Casimir bounds for a Heisenberg magnet on the infinite honeycomb bilayer

Site i has spin sᵢ and spin vector Sᵢ (ħ = 1), for which its name also stands. Letters name the sites of a cell, subscripts give the cell's coordinates, and H is the sum of h over all translations. Enclose the ground-state energy per cell, e₀, for
  (a) h = 2a₀₀·b₀₀ + 2a₁₀·b₀₀ + 2a₀₁·b₀₀ + 2c₀₀·d₀₀ + 2c₁₀·d₀₀ + 2c₀₁·d₀₀ + a₀₀·c₀₀ + b₀₀·d₀₀, with all spins 3/2
  (b) h = 4a₀₀·b₀₀ + 4a₁₀·b₀₀ + 4a₀₁·b₀₀ + 4c₀₀·d₀₀ + 4c₁₀·d₀₀ + 4c₀₁·d₀₀ + 3a₀₀·c₀₀ + 3b₀₀·d₀₀, with all spins 3/2
  (c) h = 3a₀₀·b₀₀ + 3a₁₀·b₀₀ + 3a₀₁·b₀₀ + 3c₀₀·d₀₀ + 3c₁₀·d₀₀ + 3c₀₁·d₀₀ + a₀₀·c₀₀ + b₀₀·d₀₀, with all spins 1

(a) Giving each term its own lowest eigenvalue, e₀ ≥ −105/2. Larger blocks can do better, and the addition of angular momenta solves some of them. Translates of a term count as the same term.

If the spins of two groups of sites add up to p ≥ q, the scalar product of their spin vectors is at least −q(p + 1). Allowing stars (a site with some of its neighbours), write h as the sum of the left sides in
  2a₁₁·(b₁₀ + b₀₁ + b₁₁) ≥ −2·(3/2)·(11/2) = −33/2
  c₁₁·(d₁₀ + d₀₁ + a₁₁ + d₁₁) ≥ −(3/2)·7 = −21/2
  d₀₀·(b₀₀ + c₀₀ + c₁₀ + c₀₁) ≥ −21/2
The shared terms add up: 1 + 1 = 2 for c₀₁·d₀₀, c₁₀·d₀₀, c₀₀·d₀₀. So e₀ ≥ −75/2 = −37.5. Allowing bipartite blocks (two groups with every bond between them) gains nothing.

For an upper bound, take the state, repeated in every cell, with
  a₀₀ᶻ = d₀₀ᶻ = −3/2, b₀₀ᶻ = c₀₀ᶻ = 3/2
A bond between separate factors of the state gives ⟨Sᵢᶻ⟩⟨Sⱼᶻ⟩. This gives ⟨h⟩ = 2·(−3/2)·(3/2) + 2·(3/2)·(−3/2) + 2·(3/2)·(−3/2) + 2·(3/2)·(−3/2) + 2·(−3/2)·(3/2) + 2·(−3/2)·(3/2) + (−3/2)·(3/2) + (3/2)·(−3/2) = −63/2 = −31.5.

Hence −37.5 ≤ e₀ ≤ −31.5, a gap of 19% of the trial energy's depth below the spectrum's mean (at 0).

(b) Term by term, e₀ ≥ −225/2.

Allowing stars, write h as the sum of the left sides in
  2a₁₁·(b₁₀ + b₀₁ + b₁₁) ≥ −33/2
  2a₁₁·(b₁₀ + b₀₁ + b₁₁ + c₁₁) ≥ −2·(3/2)·7 = −21
  c₁₁·(d₁₀ + d₀₁ + a₁₁ + d₁₁) ≥ −21/2
  3d₀₀·(b₀₀ + c₀₀ + c₁₀ + c₀₁) ≥ −3·(3/2)·7 = −63/2
Here 2 + 2 = 4 for a₀₁·b₀₀, a₁₀·b₀₀, a₀₀·b₀₀; 2 + 1 = 3 for a₀₀·c₀₀; 1 + 3 = 4 for c₀₁·d₀₀, c₁₀·d₀₀, c₀₀·d₀₀. So e₀ ≥ −159/2 = −79.5. Allowing bipartite blocks gains nothing.

For an upper bound, take the state, repeated in every cell, with
  a₀₀ᶻ = d₀₀ᶻ = −3/2, b₀₀ᶻ = c₀₀ᶻ = 3/2
This gives ⟨h⟩ = 4·(−3/2)·(3/2) + 4·(3/2)·(−3/2) + 4·(3/2)·(−3/2) + 4·(3/2)·(−3/2) + 4·(−3/2)·(3/2) + 4·(−3/2)·(3/2) + 3·(−3/2)·(3/2) + 3·(3/2)·(−3/2) = −135/2 = −67.5.

Hence −79.5 ≤ e₀ ≤ −67.5, a gap of 18% of the trial energy's depth below the spectrum's mean (at 0).

(c) Term by term, e₀ ≥ −40.

Allowing stars, write h as the sum of the left sides in
  3a₁₁·(b₁₀ + b₀₁ + b₁₁) ≥ −3·1·4 = −12
  c₁₁·(d₁₀ + d₀₁ + d₁₁) ≥ −1·4 = −4
  c₁₁·(d₁₀ + d₀₁ + a₁₁ + d₁₁) ≥ −1·5 = −5
  d₀₀·(b₀₀ + c₀₀ + c₁₀ + c₀₁) ≥ −5
Here 1 + 1 + 1 = 3 for c₀₁·d₀₀, c₁₀·d₀₀, c₀₀·d₀₀. So e₀ ≥ −26. Allowing bipartite blocks gains nothing.

For an upper bound, take the state, repeated in every cell, with
  a₀₀ᶻ = d₀₀ᶻ = −1, b₀₀ᶻ = c₀₀ᶻ = 1
This gives ⟨h⟩ = 3·(−1) + 3·(−1) + 3·(−1) + 3·(−1) + 3·(−1) + 3·(−1) − 1 − 1 = −20.

Hence −26 ≤ e₀ ≤ −20, a gap of 30% of the trial energy's depth below the spectrum's mean (at 0).